Quenched free energy of a disordered antiferromagnetic Ising chain in a field

Ising spins ± sit on an infinite chain. A step adds a spin, with weight x if it differs from the last one, times u if it is +. Steps are independently of type A with u = 6, B with u = 2 or C with u = 4, with probabilities 1/2, 1/4 and 1/4, and x = 2 throughout. Bound γ = lim ⟨ln Z⟩/N = −βf per step.

Bounds are rounded outwards (lower ones down, upper ones up), as are the least and greatest ratios below. Gaps come from the printed numbers.

The state is the last spin, + or −. From the old state (row) to the new (column), the transfer matrices are A = [6 2; 12 1], B = [2 2; 4 1] and C = [4 2; 8 1].

By Jensen, averaging Z itself bounds γ from above: (1/2)A + (1/4)B + (1/4)C = [9 4; 18 2]/2 has the characteristic polynomial 2λ² − 11λ − 27 and top eigenvalue (11 + √337)/4 ≈ 7.3394, so γ ≤ 1.9933. Multiplying each type's matrix by some c > 0 only adds ⟨ln c⟩ to γ, but can improve this annealed bound (Morita). Annealing shifts the types' frequencies to 0.615, 0.154 and 0.231, and c = (3, 6, 4) counters that. It gives [16 8; 32 4], with eigenvalue 10 + 2√73 ≈ 27.0880, and subtracting (1/2) ln 3 + (1/4) ln 6 + (1/4) ln 4 leaves γ ≤ 1.9553. Such weights on runs of 2 and 3 steps give 1.9551889 and 1.9551843. From below, ln Z is convex in the entries' logarithms, so each entry may be replaced by its geometric mean: [4.1195 2; 8.2391 1] has eigenvalue 6.9084, and γ ≥ 1.9327.

End the product of matrices with the column e = (2, 3), which doesn't change γ. A step M after the k steps W multiplies Z by a weighted mean of the ratios of WMe's components to We's, whatever came earlier. So the mean logarithms of the least and greatest ratio bound γ.
k = 0: Ae = (18, 27): 9; Be = (10, 11): 11/3 to 5; Ce = (14, 19): 19/3 to 7. So (1/2) ln 9 + (1/4) ln(11/3) + (1/4) ln(19/3) ≤ γ ≤ (1/2) ln 9 + (1/4) ln 5 + (1/4) ln 7, or 1.884 ≤ γ ≤ 1.988.
k = 1: AAe = (162, 243): 9; ABe = (82, 131): 41/9 to 131/27; ACe = (122, 187): 61/9 to 187/27; BAe = (90, 99): 9; BBe = (42, 51): 21/5 to 51/11; BCe = (66, 75): 33/5 to 75/11; CAe = (126, 171): 9; CBe = (62, 91): 31/7 to 91/19; CCe = (94, 131): 47/7 to 131/19. So 1.947 ≤ γ ≤ 1.973.
k = 2: AAAe = (1458, 2187): 9; AABe = (754, 1115): 4.588 to 377/81; AACe = (1106, 1651): 6.794 to 553/81; ABAe = (738, 1179): 9; ABBe = (354, 555): 555/131 to 177/41; ABCe = (546, 867): 867/131 to 273/41; ACAe = (1098, 1683): 9; ACBe = (554, 835): 835/187 to 277/61; ACCe = (826, 1259): 6.732 to 413/61; BAAe = (810, 891): 9; BABe = (426, 459): 51/11 to 71/15; BACe = (618, 675): 75/11 to 103/15; BBAe = (378, 459): 9; BBBe = (186, 219): 73/17 to 31/7; BBCe = (282, 339): 113/17 to 47/7; BCAe = (594, 675): 9; BCBe = (306, 339): 113/25 to 51/11; BCCe = (450, 507): 169/25 to 75/11; CAAe = (1134, 1539): 9; CABe = (590, 787): 787/171 to 295/63; CACe = (862, 1163): 6.801 to 431/63; CBAe = (558, 819): 9; CBBe = (270, 387): 387/91 to 135/31; CBCe = (414, 603): 603/91 to 207/31; CCAe = (846, 1179): 9; CCBe = (430, 587): 587/131 to 215/47; CCCe = (638, 883): 883/131 to 319/47. The unrounded ratios give 1.9508 ≤ γ ≤ 1.9573.

Gaps are relative to the plain annealed bound's excess over the last row's midpoint, 0.0381.
k | sequences | γ ≥ | γ ≤ | gap | time
2 | 27 | 1.9508 | 1.9573 | 17% | <0.01 s
3 | 81 | 1.9546 | 1.9563 | 4.5% | <0.01 s
4 | 243 | 1.95491 | 1.95532 | 1.1% | <0.01 s
5 | 729 | 1.955152 | 1.955252 | 0.26% | <0.01 s
6 | 2,187 | 1.955167 | 1.955192 | 0.066% | 0.01 s
7 | 6,561 | 1.9551818 | 1.9551881 | 0.017% | 0.04 s
8 | 19,683 | 1.9551828 | 1.9551844 | 0.0042% | 0.1 s
10 | 177,147 | 1.955183816 | 1.955183914 | 0.00026% | 0.9 s

The periodic chain ABCA = [1800 438; 2844 705] grows at 1.9556 per step, above γ. Long pure stretches, with eigenvalues 9, (3 + √33)/2 and (5 + √73)/2, give 1.9456, below γ.